The vertical singlet–triplet gap of pterin, by partitioning

Pterin, C₆H₅N₅O, has the SMILES Nc1nc2nccnc2c(=O)[nH]1, whose order numbers its heavy atoms. It is held planar, with these (y, z) in Å: N1 (−0.97, −3.06), C2 (−0.46, −1.80), N3 (−1.27, −0.78), C4 (−0.70, 0.47), N5 (−1.55, 1.52), C6 (−1.00, 2.73), C7 (0.39, 2.94), N8 (1.24, 1.92), C9 (0.70, 0.69), C10 (1.62, −0.47), O11 (2.84, −0.46), N12 (0.92, −1.69), H on N1 (−1.98, −3.14), H on N1 (−0.40, −3.89). The other hydrogens lie on the outer bisectors, with C–H = 1.09 Å and N–H = 1.01 Å. Ĥ is the Coulomb Hamiltonian of 8 of its 14 valence π electrons (76 electrons in all are frozen) in 8 orbitals: π₄² π₅² π₆² π₇² of Hartree–Fock (RHF) in 6-31G, and the lowest 4 of the 5 virtual π combinations closest to the STO-3G space. Its rounded integrals define a finite-basis problem, not the continuum one. Energies are in mEh, with totals counted from E(RHF) = −576.974 Eh. The Fock levels are π₄ −465 (27% on N1), π₅ −443 (42% on N12), π₆ −423 (27% on C6), π₇ −329 (23% on N3), π₈ 123 (24% on N8), π₉ 152 (28% on C4), π₁₀ 239 (25% on C10) and π₁₁ 299. Percentages are uncertified weights of orbitals on atoms and, below, of vectors in excitations i → a of the RHF determinant (only the largest are listed). The active orbitals are then relaxed to minimize the mean energy of the two states below (CASSCF), and keep their names.

Bound G = E(triplet) − E(singlet) between the lowest states of each spin in these orbitals (labels in Cs), from growing sets of perturbatively selected configurations. Bounds are rounded outwards. Widths are taken from the printed bounds; other table entries, intermediate steps and diagnostics use unrounded values.

As an exception, the bounds on G come from the printed bounds on the two energies. The Ritz bound U is rounded up.

Each set starts from the heaviest configuration in its spin's lowest state, as found by an untimed diagonalization. The kept configurations give a Ritz bound U, with residual r. Replacing Ĥ's block among the others by anything smaller gives a lower bound, as a small Schur complement. Two choices are a flat floor q, and a scaled diagonal U + κ(D − U), with D each configuration's mean energy. The best q and κ are found from that whole block, and proved by Cholesky factorizations. For small r, the scaled bound is usually about U − e₂/κ, where e₂ = Σr²/(D − U) is the second-order correction.

The singlet (1764 ¹A′ states) starts from RHF's occupations. Its largest second-order terms are 5.66 (π₆ π₇ → π₈ π₉), 3.78 (π₆² → π₈²) and 3.15 (π₄ π₆ → π₈ π₉). With a residual norm of 213.14 and q = 157, the flat bound is 78.97 − √(78.03² + 213.14²) ≈ −148.1.
kept | ms | U | ‖r‖ | q | flat bound | e₂ | κ | scaled bound | state that limits κ
1 | 1400 | 1.0 | 213 | 157 | −148.1 | 58.6 | 0.37 | −111.7 | 37% π₇ → π₈
6 | 1400 | −12.5 | 194 | 160 | −140.4 | 44.1 | 0.40 | −100.9 | 36% π₇ → π₈
28 | 1600 | −32.8 | 153 | 175 | −118.1 | 24.5 | 0.45 | −82.7 | 19% π₇ → π₈
107 | 1200 | −56.4 | 74.1 | 194 | −84.8 | 3.99 | 0.55 | −64.6 | 3.3% π₇ → π₈
313 | 1200 | −59.4 | 49.0 | 354 | −66.5 | 1.52 | 0.59 | −62.3 | 4.4% π₅ π₆ π₇² → π₈² π₉²
795 | 2300 | −60.86 | 20.7 | 364 | −62.03 | 0.244 | 0.70 | −61.24 | 3.0% π₄ π₅ π₇ → π₈ π₉²
With 313 kept, the scaled bound is 1.2 under the uncertified −61.129, and the flat one 5.4. Plain U − e₂ is no bound: with 1 kept it gives −57.6, above that −61.129.

The triplet (2352 ³A′ states) starts from π₇ → π₉. Left outside is a state that is 82% π₇ → π₈, too low for a useful κ. With a residual norm of 192.31 and q = 116, the flat bound is 154.47 − √(38.47² + 192.31²) ≈ −41.7.
kept | ms | U | ‖r‖ | q | flat bound | e₂ | κ | scaled bound | state that limits κ
1 | 2300 | 193.0 | 192 | 116 | −41.7 | – | – | – | 82% π₇ → π₈
7 | 3800 | 158.3 | 181 | 184 | −14.0 | 48.2 | 0.10 | 9.6 | 45% π₅ → π₈
34 | 3300 | 140.7 | 157 | 219 | 9.8 | 29.3 | 0.26 | 54.0 | 50% π₅ → π₈
131 | 2900 | 124.5 | 119 | 373 | 62.8 | 14.9 | 0.48 | 90.5 | 12% π₅ π₆ → π₈²
399 | 2800 | 110.1 | 68.1 | 485 | 94.4 | 3.87 | 0.57 | 102.3 | 3.7% π₄ π₅ π₆ π₇ → π₈² π₉²
1058 | 4900 | 106.3 | 33.3 | 514 | 103.0 | 0.701 | 0.69 | 105.1 | 4.2% π₄ π₅ π₇² → π₈² π₉²
With 399 kept, the scaled bound is 3.1 under the uncertified 105.427, and the flat one 11. Plain U − e₂ is no bound: with 7 kept it gives 110.1, above that 105.427. Ignoring the signs outside the kept 399, as Gershgorin's discs do, would cut κ from 0.57 to −1.22.

Row by row, with the better lower bound, G lies in [−42.7, 304.7], [22.1, 259.2], [86.8, 223.4], [146.9, 189.1], [161.7, 172.4] and [165.96, 167.54]. The last is [4.516, 4.559] eV, with a width of 0.95% of the uncertified |G| = 166.6 mEh. In this space the singlet is lower, as row 2 is the first to show.